Three proposed lower bounds for three attracting masses, 1, 2 and 3

In the 3D continuum (ħ = 1), three particles with masses 1, 2 and 3 have
H = p₁²/2 + p₂²/4 + p₃²/6 − 5/r₁₂ − 1/r₁₃ − 1/r₂₃.
E is the bottom of the spectrum at zero total momentum.
Test these claims.
(a) The local energy of exp(−5r₁₂/3 − 3r₁₃/8 − 0.6r₂₃) is at least its value for a large triangle, where the 1/r terms vanish and no cosine exceeds 1: E ≥ (−25/3 − 3/8 − 0.6 − 5/2 − 2 − 0.3)/4.
(b) The local energy of exp(−10r₁₂/3 − 3r₁₃/4 − 1.2r₂₃) is −1117/120 − (5/2)·cos θ₁ − 2·cos θ₂ − 0.3·cos θ₃, with θᵢ the angle at i. A triangle's cosines sum to at most 3/2, at 60°, so E ≥ −1117/120 − (5/2 + 2 + 0.3)/2.
(c) With reduced masses 2/3, 3/4 and 1.2, no pair can lie below its own ground state, so E ≥ −25/3 − 3/8 − 0.6.

Final and intermediate bounds are rounded outwards (lower ones down, upper ones up) unless marked otherwise, with their coefficients rounded in the safe direction. The gap comes from the printed bounds.

1. A trial state. Any state's mean energy bounds E from above. Put r₁₂ = x + y, r₁₃ = x + z, r₂₃ = y + z, with volume r₁₂r₁₃r₂₃ dx dy dz. For the weight exp(−αx − βy − γz), let Π = αβγ. In units of 1/Π³, the overlap (the integral of 1) is 2(α + β + γ)(αβ + αγ + βγ) − 4Π, and the integral of 1/r₁₂ is 2α²β² + (α + β + γ)Π. By parts, ψ = e^(−F) has ⟨p²⟩ = ⟨∇²F⟩/2. Take ψ = exp(−2r₁₂ − r₁₃/2 − r₂₃).
ψ² has (α, β, γ) = (5, 6, 3), Π = 90 and overlap 2·14·63 − 4·90 = 1404. 1/r₁₂ gives 2·30² + 1260 = 3060, 1/r₁₃ gives 2·15² + 1260 = 1710 and 1/r₂₃ gives 2·18² + 1260 = 1908.
Then p₁² gives 2·3060 + (1/2)·1710 = 6975, p₂² gives 2·3060 + 1908 = 8028 and p₃² gives (1/2)·1710 + 1908 = 2763. The kinetic energy is (1/2)·6975 + (1/4)·8028 + (1/6)·2763 = 5955 and the net attraction is 5·3060 + 1710 + 1908 = 18918.
Multiplying the exponents by λ gives ⟨H⟩ ≤ 4.2415λ² − 13.474λ. At λ ≈ 1.588, E ≤ −13.474²/(4·4.2415) ≤ −10.70.

2. A bound that holds. Each of these momenta is conjugate to its pair's separation, and is squared using p₁ + p₂ + p₃ = 0:
k₁₂ = 5p₁/8 − 3p₂/8, k₁₂² = 5p₁²/8 + 3p₂²/8 − 15p₃²/64
k₁₃ = p₁/3 − 2p₃/3, k₁₃² = p₁²/3 − 2p₂²/9 + 2p₃²/3
k₂₃ = p₂/6 − 5p₃/6, k₂₃² = −5p₁²/36 + p₂²/6 + 5p₃²/6
The kinetic energy is at least 0.717k₁₂² + 0.242k₁₃² + 0.208k₂₃², term by term:
p₁²: (5/8)·0.717 + (1/3)·0.242 − (5/36)·0.208 ≤ 1/2
p₂²: (3/8)·0.717 − (2/9)·0.242 + (1/6)·0.208 ≤ 1/4
p₃²: −(15/64)·0.717 + (2/3)·0.242 + (5/6)·0.208 ≤ 1/6
As ak² − g/r ≥ −g²/(4a), E ≥ −(25/0.717 + 1/0.242 + 1/0.208)/4 ≥ −10.96.

3. The claims.
(a) comes to −3.53 (rounded down), and is false: the trial state lies at least 7.17 below it. Those exponents are half the cusp values, so −5/(2r₁₂) − 1/(2r₁₃) − 1/(2r₂₃) is left over and the local energy has no lower bound.
(b) comes to −11.70 (rounded up). That's true, as E ≥ −10.96, but the argument fails. With unequal weights the equilateral triangle isn't the worst: the cosine terms reach 5/2 + 2 − 0.3 = 4.2, not 2.4.
(c) comes to −9.31 (rounded down), and is false: the trial state lies at least 1.39 below it. At zero total momentum the pairs' kinetic energies add up to the total only with the weights (mᵢ + mⱼ)/6, which are 1/2, 2/3 and 5/6.

Result: −10.96 ≤ E ≤ −10.70. The gap is 2.4% of the trial state's total binding, 10.70.